A band-filling lower bound for the Kondo lattice model on the anisotropic triangular lattice at n = 1

Spin-½ electrons move on an infinite two-dimensional lattice. Each site i also has a localized spin ½, labelled i′. The bond vectors, in the lattice basis, are of two types:
  α (sides): (1,0), (0,1), with t = 1
  β (one diagonal): (1,1), with t = 0.8
Each site has six bonds.

  H = −Σ_bonds t T_ij + Σ_sites J_K S_i·S_i′,

with T_ij = Σ_σ (c†_iσ c_jσ + h.c.), n_i = n_i↑ + n_i↓ and S_i the spin at i. Here J_K = 3. There is n = 1 electron per site, and e is the ground-state energy per site. How well does Pauli's principle for composite fermions bound e?

Bounds are rounded outwards (lower ones down, upper ones up). Gaps and percentages come from the printed numbers.

All sites are equivalent, so a ground state averaged over lattice symmetries and spin rotations has ⟨n_iσ⟩ = 1/2. Let F_i = (S_i′·σ)c_i, with σ the Pauli matrices, and y = S_i·S_i′. Summed over spin, c†F = 2y and F†F = (3/4)n_i − 2y. The mean anticommutators are 1 for c and 3/4 − 2⟨y⟩ for F, with no cross term, and ⟨y⟩ ≥ −3/4 makes the latter at most 9/4. For any μ and λ, H − (μ − 3λ/4)N is a quadratic form in (c, F), and each level ε of the hopping matrix gives it the block [[ε − μ, 0.75 + λ/2], [0.75 + λ/2, λ]]. Since 0 ≤ A†A ≤ {A, A†} for any sum A of these operators, the matching block of occupations lies between 0 and diag(1, 9/4). Its least energy f is the sum of the negative eigenvalues of that diagonal matrix times the form's block. They solve E² − τE + D = 0, with τ the product's trace and D its determinant. With both spins,
  e ≥ μ − 0.75λ + 2 avg f(ε),
where avg is the mean over the levels.

The band is ε = −2 cos k₁ − 2 cos k₂ − 1.6 cos(k₁ + k₂). Let w sum the products of t over the walks of j steps from the origin to each site. By j:
    1: 1 on (−1,0), (0,−1), (0,1), (1,0); 0.8 on (−1,−1), (1,1). Σw² = 5.28.
    2: 5.28 on (0,0); 2 on (−1,−1), (−1,1), (1,−1), (1,1); 1.6 on (−2,−1), (−1,−2), (−1,0), (0,−1), (0,1), (1,0), (1,2), (2,1); 1 on (−2,0), (0,−2), (0,2), (2,0); 0.64 on (−2,−2), (2,2). Σw² = 69.1776.
    3: 12.84 on 4 sites; 11.136 on (−1,−1), (1,1); 9.6 on (0,0); 4.92 on 4 sites; 4.8 on 8 sites; 3 on 4 sites; 2.4 on 4 sites; 1.92 on 4 sites; 1 on 4 sites; 0.512 on (−3,−3), (3,3). Σw² ≈ 1359.1.
    4: 69.1776 on (0,0); 47.04 on (−1,−1), (1,1); 44.544 on 4 sites; 39.36 on (−1,1), (1,−1); 34.944 on 4 sites; 27.52 on 4 sites; 22.9984 on (−2,−2), (2,2); 12.8 on 4 sites; 11.68 on 4 sites; 11.648 on 4 sites; 9.6 on 4 sites; 7.68 on (−3,−3), (3,3); 6 on (−2,2), (2,−2); 4 on 4 sites; 3.84 on 4 sites; 3.2 on 4 sites; 2.048 on 4 sites; 1 on 4 sites; 0.4096 on (−4,−4), (4,4). Σw² ≈ 31705.
The moment M_j = avg ε^j is (−1)^j w at the start, and M_2j = Σw². These and longer walks give M_1 = 0, M_2 = 5.28, M_3 = −9.6, M_4 = 69.1776, M_5 = −253.44, M_6 ≈ 1359.1, M_7 ≈ −6215.7 and M_8 ≈ 31705. Numbers marked ≈ are rounded from exact fractions, which the later steps use.

A site's |t| add up to 5.6, so x = ε/5.6 lies in [−1, 1], and any polynomial p(x) ≤ f there gives a bound. It suffices that p ≤ 0, p ≤ τ and p² − τp + D ≥ 0, which exact root isolation confirms. The mean of x^j is M_j/5.6^j, shown rounded where it is long.
  μ = −0.5, λ = 0.2: τ = ε + 0.95, D = 0.45ε − 1.400625, p = −2.283x² + 2.759x − 0.858, and −0.65 + 2(−0.858 − 2.283 × 33/196) gives e ≥ −3.1348.
  μ = −0.3, λ = 0.3: τ = ε + 0.975, D = 0.675ε − 1.62, p = 0.115x⁴ − 0.855x³ − 2.458x² + 3.21x − 0.893, and −0.525 + 2(−0.893 − 2.458 × 33/196 − 0.855 × (−0.054665) + 0.115 × 0.070342) gives e ≥ −3.0291.
  μ = −0.3, λ = 0.3: τ = ε + 0.975, D = 0.675ε − 1.62, p = −0.959x⁶ − 0.806x⁵ + 0.654x⁴ − 0.512x³ − 2.572x² + 3.179x − 0.885, and −0.525 + 2(−0.885 − 2.572 × 33/196 − 0.512 × (−0.054665) + 0.654 × 0.070342 − 0.806 × (−0.046019) − 0.959 × 0.044068) gives e ≥ −3.0235.
For the last, with each entry rounded from its exact value:
ε | τ | D | roots | f | p
−5.6 | −4.625 | −5.400 | −5.591, 0.966 | −5.591 | −5.623
−4.2 | −3.225 | −4.455 | −4.269, 1.044 | −4.269 | −4.272
−2.8 | −1.825 | −3.510 | −2.996, 1.171 | −2.996 | −3.002
−1.4 | −0.425 | −2.565 | −1.828, 1.403 | −1.828 | −1.829
0 | 0.975 | −1.620 | −0.875, 1.850 | −0.875 | −0.885
1.4 | 2.375 | −0.675 | −0.257, 2.632 | −0.257 | −0.257
2.8 | 3.775 | 0.270 | 0.073, 3.702 | 0 | −0.002
4.2 | 5.175 | 1.215 | 0.247, 4.928 | 0 | −0.319
5.6 | 6.575 | 2.160 | 0.347, 6.228 | 0 | −1.901

Upper bounds come from trial states. Uncorrelated sites, filled at random so as to minimize just the on-site terms, have energy −2.25. A Fermi sea among frozen local spins (hardly any net spin) gives e ≤ −1.9932. Separate strips holding 11/15 of the bonds, in matrix-product states of bond dimension 120, give e ≤ −2.6751. A gap is the distance from a lower bound to −2.6751, relative to the energy −2.25 + 2.6751 = 0.4251 gained over the uncorrelated sites.

Higher degrees use longer walks:
highest degree allowed | μ | λ | lower bound | gap | seconds
2 | −0.5 | 0.2 | −3.1348 | 108% | 0.2
4 | −0.3 | 0.3 | −3.0291 | 83% | 0.1
6 | −0.3 | 0.3 | −3.0235 | 82% | 0.2
8 | −0.25 | 0.29 | −3.0123 | 79% | 0.2
12 | −0.23 | 0.29 | −3.0101 | 79% | 0.3
16 | −0.24 | 0.28 | −3.0099 | 79% | 0.6
24 | −0.23 | 0.29 | −3.0097 | 79% | 1

Bounding the two parts of H separately gives −1.8696 for the free band (at degree 24) and −2.25 for the on-site term, or −4.1196 together, a gap of 340%. The table's last row closes 77% of that. With λ = 0, which leaves out the identity for F†F, degree 24 gives −3.0892 in place of −3.0097.

Anderson's bound instead spreads one cell of H − μN over equivalent terms of an operator h on the sites 00 01 10 11, numbered from 1, and takes its lowest level over all particle numbers. Sites are named by position, so 10 is the site at (1,0). The best weights, at μ = 0.21, round to
  h = −2(T_12 + T_13 + T_24 + T_34)/4 − 0.8 T_14 + 2.94(S_1·S_1′ + S_4·S_4′)/2 + 0.06(S_2·S_2′ + S_3·S_3′)/2 − 0.21(n_1 + n_4)/2.
With 0, 1, 2, … electrons the lowest levels are about 0.00, −2.23, −3.564, −3.582, −3.585, −3.563, −3.30, −2.06, −0.42. The proved minimum gives e ≥ −3.5854 + 0.21 = −3.3754.
Below, J_K varies, and new upper bounds are from mean-field states or uncorrelated sites.
J_K | separate parts | degree 24 | cluster | upper bound
0.75 | −2.4321 | −1.9830 | −2.6594 | −1.8641
1.5 | −2.9946 | −2.2513 | −2.8225 | −1.8899
3 | −4.1196 | −3.0097 | −3.3754 | −2.6751
6 | −6.3696 | −4.9242 | −5.1021 | −4.5000
12 | −10.8696 | −9.2112 | −9.2966 | −9.0000
The cluster never beats the degree-24 bound here.

Result: −3.0097 ≤ e ≤ −2.6751, a gap of 79%. The lower bound comes from band filling at degree 24, by a separate certificate that is not shown.